Rydberg blockade on a 28-site patch of the honeycomb lattice, at detuning Δ = −1

28 atoms sit on a triangular grid of spacing 1 (dots are empty):
 .   .   1   2   .   3   4
   .   5   .   6   7   .   .
 8   .   9  10   .  11  12
  13  14   .  15  16   .  17
 .   .  18  19   .  20  21
   .  22   .  23  24   .   .
 .   .  25  26   .  27   .
   .   .   .   .  28   .   .
A radius of 1.9 blockades 87 pairs. No such pair may be doubly excited. In units of half the Rabi frequency, H = −Σ σˣᵢ − Δk on the allowed configurations, where k counts excited atoms and Δ = −1. Bound the lowest energy E₀.

Bounds, including those on Hψ/ψ, ⟨k⟩ and the cliques' levels, are rounded outwards (lower ones down, upper ones up). Widths come from the printed bounds.

Keeping the blockade only inside the cliques {1,2,5}, {3,4,7}, {6,9,10,15}, {8,13}, {11,12,17}, {14,18,19,22}, {16,20,21,24}, {23,25,26}, {27,28} enlarges the space, which can only lower the energy. Each clique is then a superatom whose drive grows as √size, with lowest level −(−1 + √(1 + 4×4))/2 > −1.562, −(−1 + √(1 + 4×3))/2 > −1.303 and −(−1 + √(1 + 4×2))/2 = −1, so E₀ ≥ −3×1.562 − 4×1.303 − 2×1 = −11.898.

Off-diagonal elements are ≤ 0, so E₀ ≥ min Hψ/ψ for any ψ > 0 (Barta). The N(k) configurations with k excitations leave at most F(k) atoms free to be excited. Take ψ = 0.43ᵏ. Then Hψ/ψ (last column) is lowest for an excited set that leaves the most free:
k | N | such a set | its free atoms | F | −k/0.43 + k − 0.43F ≥
0 | 1 | {} | {1…28} | 28 | −12.04
1 | 28 | {4} | {1,2,5,6,8,9,10,11,13…28} | 24 | −11.65
2 | 291 | {1,8} | {3,4,7,10,11,12,15…28} | 20 | −11.26
3 | 1451 | {1,3,8} | {10,12,15…28} | 16 | −10.86
4 | 3765 | {2,3,8,9} | {12,16,17,19…28} | 13 | −10.9
5 | 5208 | {1,3,8,10,12} | {18,20,22…28} | 9 | −10.5
6 | 3781 | {1,4,8,10,11,21} | {18,22,23,25,26,27,28} | 7 | −10.97
7 | 1326 | {1,4,8,10,11,21,27} | {18,22,25,26} | 4 | −11
8 | 174 | {1,4,10,11,21,22,23,28} | {8,13} | 2 | −11.47
9 | 10 | {1,4,8,10,11,18,21,26,27} | {} | 0 | −11.94
So this ψ gives E₀ ≥ −12.04. From above, ψ = 0.35ᵏ weights the rows by N×0.1225ᵏ, mostly k = 0 (8.0%), k = 1 (27.5%), k = 2 (35.0%), k = 3 (21.4%), k = 4 (6.8%) and k = 5 (1.2%). The unrounded weights give ⟨k⟩ ≥ 1.953, so E₀ ≤ −(−1 + 2/0.35)⟨k⟩ ≤ −9.20.

Now let ψ be any function of k. Barta gives E₀ ≥ −11.06 if every ratio r(k) = ψ(k+1)/ψ(k) has F(k)r(k) ≤ 11.06 + k − k/r(k−1). Rounding each down:
  r(0) = 11.06/28 → 0.395
  r(1) = (11.06 + 1 − 1/0.395)/24 → 0.397
  r(2) = (11.06 + 2 − 2/0.397)/20 → 0.4011
  r(3) = (11.06 + 3 − 3/0.4011)/16 → 0.4112
  r(4) = (11.06 + 4 − 4/0.4112)/13 → 0.4101
  r(5) = (11.06 + 5 − 5/0.4101)/9 → 0.4297
  r(6) = (11.06 + 6 − 6/0.4297)/7 → 0.4423
  r(7) = (11.06 + 7 − 7/0.4423)/4 → 0.5584
  r(8) = (11.06 + 8 − 8/0.5584)/2 → 2.3666
and finally 11.06 + 9 − 9/2.3666 ≈ 16 ≥ 0. This is a tridiagonal eigenproblem with squared off-diagonals (k+1)F(k) = 28, 48, 60, 64, 65, 54, 49, 32, 18. Rayleigh's upper bound replaces F(k) by its mean (k+1)N(k+1)/N(k), giving 28, 2²×291/28 ≈ 41.6, 3²×1451/291 ≈ 44.9, 4²×3765/1451 ≈ 41.5, 5²×5208/3765 ≈ 34.6, 6²×3781/5208 ≈ 26.1, 7²×1326/3781 ≈ 17.2, 8²×174/1326 ≈ 8.40, 9²×10/174 ≈ 4.66.

Or each excited atom brings its own factor:
atoms | neighbours | factor | true occupation ≈
4, 8, 28 | 4: {3,7,12} | 0.55 | 0.14
1, 17, 25 | 1: {2,5,6,9} | 0.49 | 0.11
3, 13, 27 | 3: {4,6,7,11} | 0.41 | 0.11
2, 21, 22 | 2: {1,5,6,7,10} | 0.41 | 0.09
5, 12, 26 | 5: {1,2,8,9,10,14} | 0.41 | 0.06
6, 18, 20 | 6: {1,2,3,7,9,10,11,15} | 0.39 | 0.04
7, 14, 24 | 7: {2,3,4,6,10,11,12,16} | 0.32 | 0.04
9, 11, 23 | 9: {1,5,6,10,13,14,15,18} | 0.39 | 0.05
10, 16, 19 | 10: {2,5,6,7,9,14,15,16,19} | 0.39 | 0.05
15 | 15: {6,9,10,11,16,18,19,20,23} | 0.34 | 0.06
Of the 16,035 configurations, none is worse than the first of these three:
  {1,4,8,10,11,18,21,26,27} excited, none free: 9 − 1/0.49 − 2/0.55 − 3/0.39 − 3/0.41 ≥ −11.687
  {2,4,8,9,11,19,21,25,27} excited, none free: 9 − 3/0.41 − 2/0.55 − 3/0.39 − 1/0.49 ≥ −11.687
  none excited, all free: −3×0.49 − 9×0.41 − 3×0.55 − 9×0.39 − 3×0.32 − 0.34 ≥ −11.620
So E₀ ≥ −11.687, against −12.04 with one factor.

Barta's and Rayleigh's bounds, each optimized separately, with parameters counted after symmetry and widths relative to the 9.3929 that driving provably gains:
  ψ(k), from the two tridiagonal eigenvalues (9 parameters): [−11.0573, −9.2250], 20%
  a factor per excited atom (10 parameters, 0.1 s): [−11.6293, −9.3667], 24%
  × a function of k (18 parameters, 0.2 s): [−10.5094, −9.3724], 12%
  × a factor per free atom (28 parameters, 0.7 s): [−9.5254, −9.3921], 1.4%
  × pair factors at distance 2 in the blockade graph (71 parameters, 6 s): [−9.4551, −9.3924], 0.67%
  eigenvector (all 16,035 configurations): [−9.3930, −9.3929]

Eigenvectors also give E₀ ≥ −8.881 at Δ = −1.25 and −9.9533 at −0.75. By concavity in Δ, the ground state's ⟨k⟩ lies between 4(9.3929 − 8.881) = 2.0476 and 4(9.9533 − 9.3929) = 2.2416.